Hydrogen in a lens-shaped cavity and an electric field

Hard paraboloids keep an electron to r + z < 6 and r − z < 12, with H = −½∇² − 1/r + 0.05z, in atomic units. Enclose E, the lowest level with L_z = 1, in the 3D continuum.

Bounds are rounded outwards (lower ones down, upper ones up), as are the least and greatest ratios before they are added. Gaps come from the printed numbers.

The cavity runs from z = −6 to 3, so the free atom gives E ≥ −0.125 − 0.3.

With ξ = r + z, η = r − z and ψ = (x + iy) f(ξ)g(η), r(H − ε)ψ/ψ = α(ξ) + β(η) − 1, where
  αf = −ξf″ − 2f′ + (0.0125ξ² − ½εξ)f,
  βg = −ηg″ − 2g′ + (−0.0125η² − ½εη)g.
For positive f and g that vanish at the wall, min α + min β ≥ 1 proves E ≥ ε, and max α + max β ≤ 1 proves E ≤ ε, since (H − ε)ψ/ψ then has one sign (Barta). Put ξ = 6t in f and η = 12t in g, with derivatives in t from now on. When a quotient's numerator and denominator are expanded in t^j(1 − t)^(n − j), it is a weighted mean of the ratios of their coefficients.

At ε = −0.12:
  3αf = −0.5t f″ − f′ + (1.08t + 1.35t²)f, and a finite α needs f″(1) = −2f′(1),
  f = (1 − t)(7 − 9t + 5t² − t³) = 7 − 16t + 14t² − 6t³ + t⁴,
  α = (16 − 18.44t + 9.73t² − 6.75t³ + 5.67t⁴ − 1.35t⁵)/[3(7 − 9t + 5t² − t³)],
  with ratios 16/21 ≈ 0.7619, 61.56/78 ≈ 0.7892, 95.97/117 ≈ 0.8203, 71.8/90 ≈ 0.7978, 27.6/36 ≈ 0.7667, 4.86/6 ≈ 0.8100.
  75βg = −6.25t g″ − 12.5g′ + (54t − 135t²)g, and a finite β needs g″(1) = −2g′(1),
  g = (1 − t)(7 − 4t + 13t² − 14t³ + 9t⁴ − 8t⁵ + 3t⁶) = 7 − 11t + 17t² − 27t³ + 23t⁴ − 17t⁵ + 11t⁶ − 3t⁷,
  β = (137.5 − 122t + 364t² − 108t³ − 673.5t⁴ + 1326t⁵ − 1647t⁶ + 1242t⁷ − 405t⁸)/[75(7 − 4t + 13t² − 14t³ + 9t⁴ − 8t⁵ + 3t⁶)],
  with ratios 137.5/525 ≈ 0.2619, 978/3900 ≈ 0.2508, 3360/13575 ≈ 0.2475, 7214/27900 ≈ 0.2586, 9601.5/36300 ≈ 0.2645, 8262/30000 ≈ 0.2754, 3958/15000 ≈ 0.2639, 1122/4050 ≈ 0.2770, 114/450 ≈ 0.2533.
Since 0.761 + 0.247 > 1, E ≥ −0.12.

At ε = −0.09:
  3αf = −0.5t f″ − f′ + (0.81t + 1.35t²)f,
  f = (1 − t)(7 − 9t + 5t² − t³) = 7 − 16t + 14t² − 6t³ + t⁴,
  α = (16 − 20.33t + 12.16t² − 8.1t³ + 5.94t⁴ − 1.35t⁵)/[3(7 − 9t + 5t² − t³)],
  with ratios 16/21 ≈ 0.7619, 59.67/78 ≈ 0.7650, 90.84/117 ≈ 0.7764, 66.4/90 ≈ 0.7378, 24.9/36 ≈ 0.6917, 4.32/6 ≈ 0.7200.
  βg = −(1/12)t g″ − (1/6)g′ + (0.54t − 1.8t²)g,
  g = (1 − t)(5 − t + 6t² − t³ − 7t⁴ + 3t⁵) = 5 − 6t + 7t² − 7t³ − 6t⁴ + 10t⁵ − 3t⁶,
  β = (1 + 0.2t − 5.04t² + 19.54t³ − 21.84t⁴ − 1.98t⁵ + 14.22t⁶ − 5.4t⁷)/(5 − t + 6t² − t³ − 7t⁴ + 3t⁵),
  with ratios 1/5 ≈ 0.2000, 7.2/34 ≈ 0.2118, 17.16/105 ≈ 0.1634, 32.34/189 ≈ 0.1711, 44.92/204 ≈ 0.2202, 23.34/126 ≈ 0.1852, 5.9/40 ≈ 0.1475, 0.7/5 ≈ 0.1400.
Since 0.777 + 0.221 < 1, E ≤ −0.09.

Polynomials fitted to flatten α and β do better, and are checked exactly. Numerical solutions guide the fits and each ε. The ranges are taken at ε ≈ E, and gaps are relative to the free level's binding 1/8. Degree 2 gave no enclosure.
degree | range of α | range of β | lower | upper | relative gap | seconds
3 | 0.18 | 0.52 | −0.37 | −0.05 | 2.6 | 0.2
4 | 0.022 | 0.10 | −0.128 | −0.087 | 0.33 | 0.1
6 | 5.1e-4 | 0.0076 | −0.1072 | −0.1047 | 0.020 | 0.1
8 | 5.2e-7 | 2.8e-4 | −0.106011 | −0.105926 | 6.8e-4 | 0.2
11 | 9.3e-10 | 1.1e-6 | −0.10596852 | −0.10596819 | 2.6e-6 | 0.2
15 | 4.6e-15 | 2.7e-10 | −0.105968357856 | −0.105968357772 | 6.7e-10 | 0.3
α and β approach the separation constants 0.7738 and 0.2262 (uncertified).

Varying the coefficient of z:
coefficient of z | lower | upper
−0.05 | 0.01862 | 0.01863
0 | −0.02795 | −0.02794
0.05 | −0.10597 | −0.10596
0.1 | −0.21583 | −0.21582
E is concave in that coefficient, so at 0.05 the chords give −2.20 ≤ ⟨z⟩ ≤ −1.56.